The magnetization curve of the spin-(1, ½) XXZ chain with single-ion anisotropy

Each cell n ∈ ℤ has spins aₙ and bₙ of lengths 1 and ½ (ħ = 1), and

H = H₀ − h Sᶻ_total, with H₀ = Σₙ [aˣₙbˣₙ + aʸₙbʸₙ + bˣₙaˣₙ₊₁ + bʸₙaʸₙ₊₁ + 2 (aᶻₙbᶻₙ + bᶻₙaᶻₙ₊₁) − 0.5 (aᶻₙ)²].

Bound M, the ground state's Sᶻ per cell, for h ≥ 0.

Bounds on energies, M and h are rounded outwards (lower ones down, upper ones up). Widths come from the printed bounds.

Let e(h) be the ground-state energy per cell. At h = 3.6, the translates of

K = aˣ₂bˣ₂ + aʸ₂bʸ₂ + bˣ₁aˣ₂ + bʸ₁aʸ₂ + 0.25 aᶻ₁bᶻ₁ + 1.75 aᶻ₂bᶻ₂ + 2 bᶻ₁aᶻ₂ − 0.5 (aᶻ₂)² − 3.6 aᶻ₂ − 1.75 bᶻ₁ − 1.85 bᶻ₂

add up to H. The lowest sectors of K begin at −4.299 for total Sᶻ = −1 (8 states), −4.495 for 0 (10), −4.536 for 1 (8) and −4.615 for 2 (4). So e(3.6) ≥ −4.615.

Below, L ≤ e comes in the same way from clusters of up to seven spins, with the best added operator that cancels between translates. These are separate certificates, which are not printed, and L(3.6) = −4.52023 improves on the bound from K. A matrix-product state with ⟨H₀⟩ ≤ ε and magnetization m (both rounded safely) gives e ≤ U = ε − hm, rounded up. Reversing all spins shows that M ≥ 0 for h > 0. A ground state at h is a trial state at h′, so (h′ − h)M ≤ U(h) − L(h′), and the best h′ on each side gives the last column. A cluster certificate proves M = 1.5 for h > 4.638.

h | ε | m | U | L | proved M
0 | −2.72019 | 0.5 | −2.72019 | −2.72023 | within ±0.51
0.4 | −2.72019 | 0.5 | −2.92019 | −2.92023 | 0.49990 to 0.50002
0.8 | −2.72019 | 0.5 | −3.12019 | −3.12023 | 0.49995 to 0.50002
1.2 | −2.72019 | 0.5 | −3.32019 | −3.32023 | 0.49996 to 0.50002
1.6 | −2.72019 | 0.5 | −3.52019 | −3.52023 | 0.49997 to 0.50002
2 | −2.72019 | 0.5 | −3.72019 | −3.72023 | 0.49998 to 0.50003
2.4 | −2.72019 | 0.5 | −3.92019 | −3.92023 | 0.49998 to 0.50004
2.8 | −2.72019 | 0.5 | −4.12019 | −4.12023 | 0.49998 to 0.50005
3.2 | −2.72019 | 0.5 | −4.32019 | −4.32023 | 0.49998 to 0.50010
3.6 | −2.72019 | 0.5 | −4.52019 | −4.52023 | 0.49 to 0.67
4 | −1.4342 | 0.8351 | −4.7746 | −4.785 | 0.63 to 1.00
4.4 | −0.2815 | 1.1093 | −5.1624 | −5.1709 | 0.94 to 1.35
4.8 | 1.5 | 1.5 | −5.7 | −5.7 | 1.5

The trial energy −2.72019 − 0.5h exceeds L(0) by at most 0.00004 and L(3.6) by at most 0.00004, so 0.5 − 0.00004/h ≤ M ≤ 0.5 + 0.00004/(3.6 − h) in between. For 0.9 ≤ h ≤ 2.7, this keeps M within 0.49995 to 0.50005, where 1/2 is 1/3 of saturation. The trial state at h = 0 has, averaged over n, ⟨aᶻₙ⟩ = 0.949, ⟨bᶻₙ⟩ = −0.449, ⟨aˣₙbˣₙ + aʸₙbʸₙ⟩ = −0.217, ⟨bˣₙaˣₙ₊₁ + bʸₙaʸₙ₊₁⟩ = −0.217, ⟨aᶻₙbᶻₙ⟩ = −0.452, ⟨bᶻₙaᶻₙ₊₁⟩ = −0.452 and ⟨(aᶻₙ)²⟩ = 0.954.

At h = 2, the rows 0 and 3.6 give (−2.72023 + 3.72019)/2 ≤ M ≤ (−3.72019 + 4.52023)/1.6. That interval depends on the cluster (a run of sites in the order a₁, b₁, a₂, …) as follows. The row a₁…b₂ beats the −4.615 of K on the same cluster, because K has only simple weights and no other added operator.

best of up to three clusters of each length, by the sum of both L | L(0) | L(3.6) | M(2) | width, as a part of saturation | time
a₁b₁a₂ | −2.784 | −4.811 | 0.46 to 0.69 | 15% | 0.1 s
a₁…b₂ | −2.731 | −4.529 | 0.494 to 0.506 | 0.80% | 0.2 s
b₁…b₃ | −2.7213 | −4.5219 | 0.4994 to 0.5011 | 0.11% | 0.2 s
a₁…b₃ | −2.72062 | −4.52062 | 0.49978 to 0.50027 | 0.033% | 0.5 s
first table (up to 7 spins) | −2.72023 | −4.52023 | 0.49998 to 0.50003 | 0.0033% | 3 s

The rounded table can't prove an exactly flat plateau, but it limits how wide one can be. A state of magnetization M has ⟨H₀⟩ ≥ L + hM for every row of the first table. To be a ground state it must lie at or below every trial energy, which is possible only between the fields listed here for chosen values of M.

M | ⟨H₀⟩ ≥ | lowest h | highest h
0 | −2.72023 | 0 | (−2.72019 + 2.72023)/0.5 ≤ 0.01
1/2 | −2.72023 | 0 | (−1.4342 + 2.72023)/(0.8351 − 0.5) ≤ 3.84
1 | −0.7709 | (−0.7709 + 1.4342)/(1 − 0.8351) ≥ 4.02 | (−0.2815 + 0.7709)/(1.1093 − 1) ≤ 4.48